Local-energy lower bounds in the S sector of (K⁻, μ⁻, p)

Particle 1 is a kaon of mass 4.672, 2 is a muon of mass 1, and 3 is a proton of mass 8.88, idealized as nonrelativistic point charges in continuous space. With ħ, e and the muon's mass set to 1,
H = p₁²/9.344 + p₂²/2 + p₃²/17.76 − 1/r₁ − 1/r₂ + 1/r₁₂,
where r₁ and r₂ are measured from particle 3 and p₃ = −p₁ − p₂.
The S sector has L = 0 and even parity. Its continuum starts at E∞ = −1.53067296…, the 1s energy of (K⁻, p), whose reduced mass is about 3.061. Bound the bottom E₁ of its spectrum from below without knowing any higher level, with gaps relative to |E∞|.

Bounds are rounded outwards (lower ones down, upper ones up). Gaps come from the printed numbers, as does the final percentage, which is rounded up.

Barta's inequality. Take φ = exp(−S), which needn't be normalizable. Writing ψ = φf gives ⟨H⟩ = ∫ |φ|² Σᵢ|∇ᵢf|²/(2mᵢ) + ⟨Hφ/φ⟩, so E₁ is at least the infimum of the local energy Hφ/φ = V + Σᵢ(ΔᵢS − |∇ᵢS|²)/(2mᵢ). The poles of the potential V cancel if S's slope in each distance is exactly that pair's reduced mass times its attraction, here 3.0613459 × 1, (222/247) × 1 and −(584/709) × 1. That gives S₀ ≈ 3.06135r₁ + 0.898785r₂ − 0.823695r₁₂ and, with θᵢ the angle at particle i,
Hφ/φ ≈ −2.392 + 0.540 cos θ₁ + 0.740 cos θ₂ − 0.310 cos θ₃.
This is least on a straight line, since a stationary triangle would need all three cosines' coefficients to share a strict sign. With particle 1, 2 or 3 in the middle it is −2.502, −2.902 or −0.802, so E₁ ≥ −2.91. Dropping the repulsion and p₃² gives −2.836, which is better. From above, 140 Hylleraas terms reach only −1.5306482, so the bound is E₁ ≤ E∞ ≤ −1.5306729.

Cubic corrections. Take S = S₀ + P/(ℓ² + r₁² + r₂²) with ℓ = 1, where the cubic P leaves those slopes unchanged wherever two particles meet. Hφ/φ is concave in P, so the best P solves a convex problem. Its terms were dropped one at a time, always the one least missed on a sample of triangles. The table admits them in the reverse order, and gives the best bound so far:
term added | E₁ ≥ | gap/|E∞|
r₁₂² | −2.91 | 0.90
r₂(r₁² − r₁₂²) | −2.91 | 0.90
r₁³ | −2.69 | 0.76
r₂³ | −2.204 | 0.44
r₁(r₂² − r₁₂²) | −2.068 | 0.35
[r₁r₂(r₁ + r₂ − r₁₂) + r₁₂(r₁² + r₂²)/2] | −2.054 | 0.34
r₁₂³ | −1.823 | 0.19
r₁₂(r₁² − r₂²) | −1.749 | 0.14
r₁² | −1.723 | 0.13
r₂² | −1.712 | 0.12
With all the terms, ℓ = 0.2 gives −1.845, ℓ = 0.6 gives −1.746, ℓ = 3 gives −1.76 and ℓ = 7 gives −2.033.

Certificates. Clearing denominators turns Hφ/φ − E into a polynomial of degree 11, and its Bernstein coefficients are checked to be nonnegative on boxes of size and shape that cover all triangles, however large. With P's coefficients rounded, which can cost a little,
P = 0.44r₁₂² − 0.9r₁³ − 0.45r₂³ − 0.45r₂(r₁² − r₁₂²) proves E₁ ≥ −2.21;
P = 0.34r₁₂² − 0.41r₁³ − 0.46r₂³ − 0.17r₁(r₂² − r₁₂²) − 0.31r₂(r₁² − r₁₂²) + 0.082[r₁r₂(r₁ + r₂ − r₁₂) + r₁₂(r₁² + r₂²)/2] proves E₁ ≥ −2.062;
P = 0.603r₁² + 0.332r₁₂² − 1.11r₁³ − 0.916r₂³ − 0.592r₁₂³ − 1.02r₁(r₂² − r₁₂²) − 0.879r₂(r₁² − r₁₂²) − 0.404r₁₂(r₁² − r₂²) + 1.01[r₁r₂(r₁ + r₂ − r₁₂) + r₁₂(r₁² + r₂²)/2] proves E₁ ≥ −1.73. On a few triangles, the local energy of S₀ compares as follows with that for the last P, whose three parts use the unrounded slopes:
r₁, r₂, r₁₂ | Hφ/φ for S₀ | S's three slopes | V | terms linear in S | quadratic term | Hφ/φ
0.3, 0.6, 0.3 | −2.50 | 3.09, 0.458, −0.345 | −1.667 | 3.195 | −1.983 | −0.455
0.3, 0.6, 0.6 | −1.69 | 3.10, 0.643, −0.194 | −3.33 | 4.09 | −1.74 | −0.98
0.3, 1.5, 1.2 | −2.50 | 2.99, 0.121, 0.295 | −3.167 | 3.574 | −1.409 | −1.002
0.3, 1.5, 1.8 | −0.80 | 3.17, 0.479, 0.0413 | −3.44 | 3.68 | −1.65 | −1.41
0.6, 0.3, 0.3 | −2.90 | 2.77, 0.789, −0.478 | −1.6667 | 2.2749 | −2.0766 | −1.4684
0.6, 0.9, 1.2 | −1.30 | 2.87, 0.624, 0.0215 | −1.94 | 1.90 | −1.53 | −1.57
0.9, 1.2, 1.5 | −1.48 | 2.56, 0.483, 0.167 | −1.28 | 1.07 | −1.34 | −1.55
1.5, 0.6, 1.2 | −2.33 | 1.95, 0.950, −0.0418 | −1.50 | 1.94 | −1.26 | −0.82

What holds the cubic bound down at ℓ = 1. The dual optimum (uncertified) is a distribution over the triangles where Hφ/φ is least. Each row merges nearby triangles and shows the heaviest:
weight | r₁, r₂, r₁₂
55% | 0.70, 1.70, 2.10
19% | infinitely large, as 1.00 : 1.00 : ≈ 0 (flat)
16% | ≈ 0, 1.45, 1.45 (flat)
5% | 0.365, 0.365, ≈ 0 (flat)
4% | infinitely large, as 1.00 : ≈ 0 : 1.00 (flat)
1% | 0.705, ≈ 0, 0.705 (flat)
< 1% | all others

Higher degrees. Take S = S₀ + P/(ℓ² + r₁² + r₂²)ⁿ, with P of degree 2n + 1 and ℓ from a coarse scan:
n | coefficients | ℓ | E₁ ≥ | gap/|E∞| | seconds
1 | 10 | 1 | −1.712 | 0.12 | 2
2 | 40 | 2 | −1.531057 | 2.5e-4 | 40
3 | 98 | 3 | −1.5306884 | 1.0e-5 | 100
At n = 3 the search stopped at its tolerance, 1e-5 of the energy.
So −1.5306884 ≤ E₁ ≤ −1.5306729. That doesn't decide whether the μ⁻ binds, but any binding is under 0.0011% of |E∞|.